Ground-state energy of a 2:1 mixture of point ions with Z = 1 and 26 in 2 dimensions

Classical point ions of the species P and Q, with charges Z = 1 and 26, fill a plane in the proportions 2:1. The pair energy is Z_i Z_j/r. A rigid background of charge density −1 neutralizes them, so a formula unit takes the area 28. Bound E₀, the infimum of the energy per formula unit P₂Q over all periodic arrangements, with any cell.

Bounds are rounded outwards (lower ones down, upper ones up). Gaps and other differences come from the printed bounds.

Write 1/r = ∫ exp(−τr²) dτ/√(πτ). Each Gaussian is nonnegative and so is its transform, so it contributes at least the larger of 0 and ½[28π/τ − 678], from the mean density and ΣZ² = 678, before the background removes the first term. They cross at τ = (14/339)π. Integrating gives Onsager's smearing bound, E₀ ≥ −2 × 678 × √(14/339) ≥ −275.57.

Neutral crystals can coexist as thick slabs, and their energies add. The table gives Ewald energies per particle. It has the pure crystals and the best compounds tried (overall or for this composition), whose free parameters are tuned within a range.
formula | structure type | if unmixed | change | value, at most
P | triangular | – | – | −1.960515
Q | triangular | – | – | −259.914414
PQ | honeycomb | −130.937465 | −0.37 | −131.307187
P₂Q | centred honeycomb | −87.945148 | −0.58 | −88.525273
P₂Q | double rows (b/a = 2) | −87.945148 | −0.52 | −88.464540
P₂Q | snub square | −87.945148 | 0.24 | −87.709991
P₃Q | centred kagome | −66.448990 | −0.26 | −66.713746
P₄Q | squares in squares | −53.551295 | −0.57 | −54.125305
P₆Q | triangles in triangles | −38.811072 | −0.59 | −39.398626
The lowest combination with the right composition is P₂Q, with E ≤ −265.5758. Here P₂Q is p6mm with a = 5.686, Q at (0, 0), P at (1/3, 2/3).

More generally, replace each pair energy by a smooth h_ij(r) that is no larger. If the matrix of Fourier transforms ĥ_ij(k) is positive semidefinite, the sum of h over all pairs and self-pairs is a sum of squares over k, so keeping k = 0 alone gives E₀ ≥ [Σ n_i n_j ∫(h_ij − v_ij)/28 − Σ n_i h_ii(0)]/2, where n = 2, 1 and v_ij is the true pair energy. A semidefinite program takes h_ij as a Gaussian-smoothed pair energy plus a polynomial in r² times a Gaussian, and interval arithmetic verifies it. Its dual is the relaxed optimum, a set of neighbour shells (uncertified, and counted only above 0.02 neighbours) that no crystal need have. The table has the nearest shell of each kind of pair. Gaps are relative to the size of the upper bound.
method | P around P | Q around P | Q around Q | lower bound | gap | seconds (per Gaussian width)
Gaussians | – | – | – | −275.57 | 3.8% | –
degree 3 | 2.89 at 1.36 | 2.89 at 3.54 | – | −266.203 | 0.24% | 0.5
degree 7 | 0.19 at 1.44 | 3.14 at 3.34 | 5.66 at 5.64 | −265.6207 | 0.017% | 1.0
degree 15 | 0.19 at 1.58 | 3.08 at 3.32 | 5.37 at 5.62 | −265.5921 | 0.0061% | 2.6
degree 25 | 0.19 at 1.56 | 3.07 at 3.32 | 5.38 at 5.62 | −265.5911 | 0.0058% | 3.6
So −265.5911 ≤ E₀ ≤ −265.5758. For comparison, P₂Q has 3 P around P at 3.28, 3 Q around P at 3.28 and 6 Q around Q at 5.69.

Do the species mix? For one species with Z = 1 at density 1, the same method proves an energy ε of at least −1.9605158 per particle. By scaling, a fully separated state, whatever its crystals, has E ≥ Σ n Z^(3/2) ε ≥ −263.8355, and the pure crystals above give E ≤ −263.8354. The combination above is lower, so mixing saves between 1.7403 and 1.7557 per formula unit.